The mixture A₁₀B₂ in a two-dimensional trap, with Gaussian forces

Ten bosons A of mass 4 and two bosons B of mass 1 move in ℝ², each with p²/2m + ½mx² (ħ = ω = 1). A pair at distance r has V = 0 for AA, V = −1.5 exp(−r²) for AB and V = −exp(−r²) for BB. E is the ground-state energy.

Bounds, including those on the pairs' levels, are rounded outwards (lower ones down, upper ones up). The gap and percentages come from the printed numbers.

The total mass is 40 + 2 = 42. Post's identity makes H − 1 a sum of pair terms ½wp² + ½kr² + V, with k = mm′/42 and w = (m + m′)²/(42mm′). Bazley's projection certifies their levels.
pair | number | k | w | √(wk) | first order | level ≥
AA | 45 | 8/21 | 2/21 | 0.19048 | 0.1905 + 0 | 0.1904
AB | 20 | 2/21 | 25/168 | 0.1190 | 0.1190 − 0.6667 | −0.8947
BB | 1 | 1/42 | 2/21 | 0.04762 | 0.0476 − 0.3333 | −0.6092
So E ≥ 1 + 45 × 0.1904 − 20 × 0.8947 − 0.6092 = −8.9352.

The internal kinetic energy of A₁₀ and B₂ can be reshared, since any normalized mix of pᵢ − P/N, pⱼ − P′/N′ and two species' relative momentum is conjugate to r, with P and P′ their total momenta. A share s from N bosons of total mass M gives like pairs w = 4s/M, and n unlike pairs √w = Σ√(s(N − 1)²/Mn) + √((M + M′)²/42MM′n). A gives 0.55 (was 20/21) to AA and 0.45 (was 1/21) to AB; B gives 0.89 (was 20/21) to AB and 0.11 (was 1/21) to BB (0.31 s to optimize).
pair | w, rounded down | √(wk) | first order | level ≥
AA | 0.55 × 1/10 ≥ 0.055000 | 0.1447 | 0.1447 + 0 | 0.1447
AB | [√(0.45 × 81/800) + √(0.89 × 1/40) + √(21/800)]² ≥ 0.27524 | 0.1619 | 0.1619 − 0.5556 | −0.7131
BB | 0.11 × 2 ≥ 0.22000 | 0.07237 | 0.0724 − 0.2475 | −0.4451
Now E ≥ 1 + 45 × 0.1447 − 20 × 0.7131 − 0.4451 = −7.1956.

From above take exp(−½Σar²), with a = 0.45 for AA, 0.39 for AB and 0.16 for BB. A pair has ⟨r²⟩ = R and ⟨exp(−r²)⟩ = (1 + R)^(−1), where R is its resistance in a network of conductances a. Modes within A have stiffness 10 × 0.45 + 2 × 0.39 = 5.28 and within B have stiffness 10 × 0.39 + 2 × 0.16 = 4.22. Energies are rounded up.
pair | R | (1/2)a(1/m + 1/m′) | (1/2)kR | ⟨V⟩ | all such pairs
AA | 2/5.28 ≈ 0.3788 | 0.11250 | 0.07216 | 0 | 8.30970
AB | (9/10)/5.28 + (1/2)/4.22 + 1/7.800 ≈ 0.41714 | 0.24375 | 0.01987 | −1.05846 | −15.89680
BB | 2/4.22 ≈ 0.47393 | 0.16000 | 0.00565 | −0.67845 | −0.51280
With the centre of mass, E ≤ −7.0999.

So −7.1956 ≤ E ≤ −7.0999. The gap 0.0957 is 0.44% of the trial state's Σ|⟨V⟩| = 21.8, and resharing closed 95% of Post's. Gaussians of the unrounded widths overshoot the reshared levels by totals of 0.0027 for AA, 0.0884 for AB and 0.0044 for BB, leaving 0.0002 for the trial state's extra kinetic energy and rounding.

Changing only AB gives:
V for AB | A's share to AB | Post | reshared | upper
1.5 exp(−r²) | 0.055 | 16.020 | 16.287 | 19.695
−0.75 exp(−r²) | 0.26 | 2.296 | 2.976 | 3.054
−3 exp(−r²) | 0.651 | −33.484 | −29.432 | −29.337